Sums of squares for the gap of a 5-state chain with a matrix-product ground state

On an infinite chain with the states |0⟩, |1⟩, |2⟩, |3⟩, |4⟩, Ω has amplitudes ⋯A(s₁)A(s₂)⋯, where
A(0) = [[1,0,0], [0,1,1], [0,1,0]]
A(1) = [[0,0,1], [1,0,0], [−1,0,0]]
A(2) = [[1,0,0], [0,1,−1], [0,−1,1]]
A(3) = [[0,1,−1], [1,0,0], [−1,0,0]]
A(4) = [[0,1,0], [1,0,0], [1,0,0]]
In H = Σhᵢ, each h projects 2 adjacent sites on the kernel of their density matrix in Ω. Bound the bulk gap Δ.

All bounds are rounded outwards (lower ones down, upper ones up). The percentage width comes from the printed bounds, as does the percentage after “at least”, which is rounded down.

The entries of A(s₁)A(s₂) give the 2-site states that occur in Ω:
(1,1): |00⟩ + |02⟩ − |11⟩ − |13⟩ + |14⟩ + |20⟩ + |22⟩ + 2|31⟩ + 2|33⟩ + |41⟩ + |43⟩ + |44⟩
(1,2): |03⟩ + |04⟩ + |10⟩ − |12⟩ + |23⟩ + |24⟩ + 2|32⟩ + |40⟩ + |42⟩
(1,3): |01⟩ − |03⟩ + |12⟩ + |21⟩ − |23⟩ + |30⟩ − 2|32⟩ + |40⟩ − |42⟩
(2,1): 2|04⟩ + |10⟩ + |12⟩ + 2|21⟩ + 2|23⟩ + |30⟩ + |32⟩ + |40⟩ + |42⟩
(2,2): 2|00⟩ + |13⟩ + |14⟩ + 2|22⟩ + |33⟩ + |34⟩ + |43⟩ + |44⟩
(2,3): |00⟩ + |11⟩ − |13⟩ + |20⟩ − 2|22⟩ + |31⟩ − |33⟩ + |41⟩ − |43⟩
(3,1): |01⟩ + |03⟩ + |04⟩ − |10⟩ − |12⟩ − 2|21⟩ − 2|23⟩ − |30⟩ − |32⟩ + |40⟩ + |42⟩
(3,2): |00⟩ + |02⟩ − |13⟩ − |14⟩ − 2|22⟩ − |33⟩ − |34⟩ + |43⟩ + |44⟩
(3,3): |00⟩ − |02⟩ − |11⟩ + |13⟩ − |20⟩ + 2|22⟩ − |31⟩ + |33⟩ + |41⟩ − |43⟩
They span 9 of 25 dimensions. Products of length 2 span all 3×3 matrices and 3 sites have exactly 9 zero-energy states. So on any longer stretch those differ only by their end indices, and Ω is the infinite chain's only one. The range of h, split into the parts P that it does not mix, is the orthogonal complement, spanned by these vectors:
P₁: |11⟩ − |14⟩ + |33⟩; |13⟩ − |14⟩ + |31⟩; |13⟩ + |20⟩ − |34⟩; |13⟩ − |22⟩ + |33⟩; |14⟩ − |34⟩ − |41⟩ − |43⟩ + |44⟩; 2|02⟩ + |13⟩ − |43⟩; |11⟩ + |14⟩ − |20⟩ − |34⟩ + |41⟩ + |43⟩ − |44⟩; 2|00⟩ − |13⟩ + |33⟩ − |34⟩ − 2|41⟩ − 3|44⟩
P₂: |10⟩ + |12⟩ − |21⟩; |12⟩ − |23⟩ + |32⟩; |12⟩ + |24⟩ − |30⟩; |01⟩ − |03⟩ − |21⟩ + |23⟩; |01⟩ + |03⟩ + |30⟩ − |40⟩; |01⟩ − |04⟩ + |10⟩ − |24⟩ + |42⟩; |10⟩ − |23⟩ + |30⟩ − |40⟩ + |42⟩; |01⟩ + |04⟩ + |10⟩ − |30⟩ − |40⟩ − |42⟩

The transfer map E(X) = ΣA(s)XA(s)ᵀ is [[2,2,−1,−1,2], [3,2,0,0,2], [−1,0,1,2,−1], [−1,0,2,1,−1], [3,2,−1,−1,1]] on X₁₁,X₂₂,X₂₃,X₃₂,X₃₃, [[2,2], [2,2]] on X₁₂,X₂₁ and 1 on X₁₃ (likewise transposed). From (x + 1)²x(x − 1)²(x − 4)(x − 7)(x² − 2x − 2) = 0 its top eigenvalue is λ = 7, with left eigenvector L = [[47,0,0], [0,32,−20], [0,−20,33]] and right R = [[2,0,0], [0,2,−1], [0,−1,2]]. The next in modulus is 4, so the correlation length is 1.79.

One site has density matrix [[184,0,−65,0,0], [0,304,0,69,−49], [−65,0,724,0,0], [0,69,0,492,139], [0,−49,0,139,144]]/1848. A single mode Σₓe^(ikx)(Oₓ − ⟨O⟩)Ω is orthogonal to Ω, so Δ is at most its energy f/S, where f and S are the Fourier sums over all x of ⟨O₀†HOₓ⟩ and of the connected Cₓ = ⟨O₀†Oₓ⟩. Cₓ and S come from unrounded values. The 9 best distinct bounds from the |s⟩⟨t|, with k the best multiple of π/2 or π/3 for each O:
O | ⟨O⟩ | C₀, C₁, C₂ | f | k | S | Δ ≤
|0⟩⟨0| | 23/231 | 0.0897, 0.00802, 0.00241 | 0.122 − 0.00394 cos k | 0 | 0.114 | 1.04
|0⟩⟨4| | 0 | 6/77, 11/1176, 19/3773 | 0.0891 − 0.00555 cos k | 0 | 773/6468 | 0.700
|1⟩⟨2| | 0 | 181/462, 17/392, 47/30184 | 0.477 − 0.00633 cos k | 0 | 881/1848 | 0.988
|2⟩⟨1| | 0 | 38/231, 17/392, 47/30184 | 0.1942 + 0.05509 cos k | 0 | 461/1848 | 1.000
|2⟩⟨3| | 0 | 41/154, 41/539, 0.0323 | 0.3110 + 0.04935 cos k | 0 | 0.5564 | 0.648
|2⟩⟨4| | 0 | 6/77, 47/4312, 1/196 | 0.1056 + 0.01171 cos k | 0 | 599/4851 | 0.951
|3⟩⟨2| | 0 | 181/462, 41/539, 0.0323 | 0.438 + 0.0185 cos k | 0 | 0.682 | 0.670
|4⟩⟨0| | 0 | 23/231, 11/1176, 19/3773 | 0.1134 + 0.006994 cos k | 0 | 83/588 | 0.853
|4⟩⟨4| | 6/77 | 426/5929, 30/5929, 0.00340 | 0.08703 − 0.004036 cos k | 0 | 0.09269 | 0.896
Optimizing a plane wave of one tensor B that replaces the A's on 1, 2, 3 sites (36, 180, 900 parameters, 6 s) gives Δ ≤ 0.0579, 0.0476, 0.0464 at k = 0.

Lower bounds. Let εₘ be the least nonzero level of m consecutive terms with open ends. Terms more than 1 apart commute, so their products are ≥ 0, and ‖h‖ ≤ 1. Squaring the block and adding its translates, as Knabe did, then gives Δ ≥ (mεₘ − 1)/(m − 1), which no length below makes positive. More flexibly, a semidefinite program makes Σᵢⱼhᵢhⱼ/(m − |i − j|) − γΣhᵢ/m + Y⊗1 − 1⊗Y ≥ 0 on the block, where Y acts on the excited states of m − 1 terms, within each class of strings that they connect. Over all translates Y cancels and only distant products are missing, so H² ≥ γH and Δ ≥ γ.
m | largest matrix | εₘ ≥ | unknowns in Y | γ | seconds
2 | 63 | 0.0580 | 72 | fails (≈ −0.45) | 0.09
3 | 313 | 0.0690 | 3423 | 0.00955 | 18

What mattered at m = 3. Each version of that inequality is limited by a worst block state (uncertified), whose products at distance 0, 1, … add up to about the best γ, in units of its energy. With Y = 0 it has 23, 53, 24% of its energy on successive terms, whereas Y forces equal shares.
version | % of its energy in the leading parts of h | products by distance | γ
Y = 0 | P₂: 57, P₁: 43 | 1.000, −1.418, 0.078 | none
no products beyond distance 1 | P₂: 59, P₁: 41 | 1.000, −1.180 | none
full | P₂: 69, P₁: 31 | 1.0000, −1.0713, 0.0808 | 0.00955
The best trial state puts 24, 76% of its energy in P₁, P₂.

So 0.00955 ≤ Δ ≤ 0.0464, a width of 79% of the upper bound. The level ε₃ exceeds Δ by at least 48%. A ring of 6 sites has gap 0.0442 (uncertified).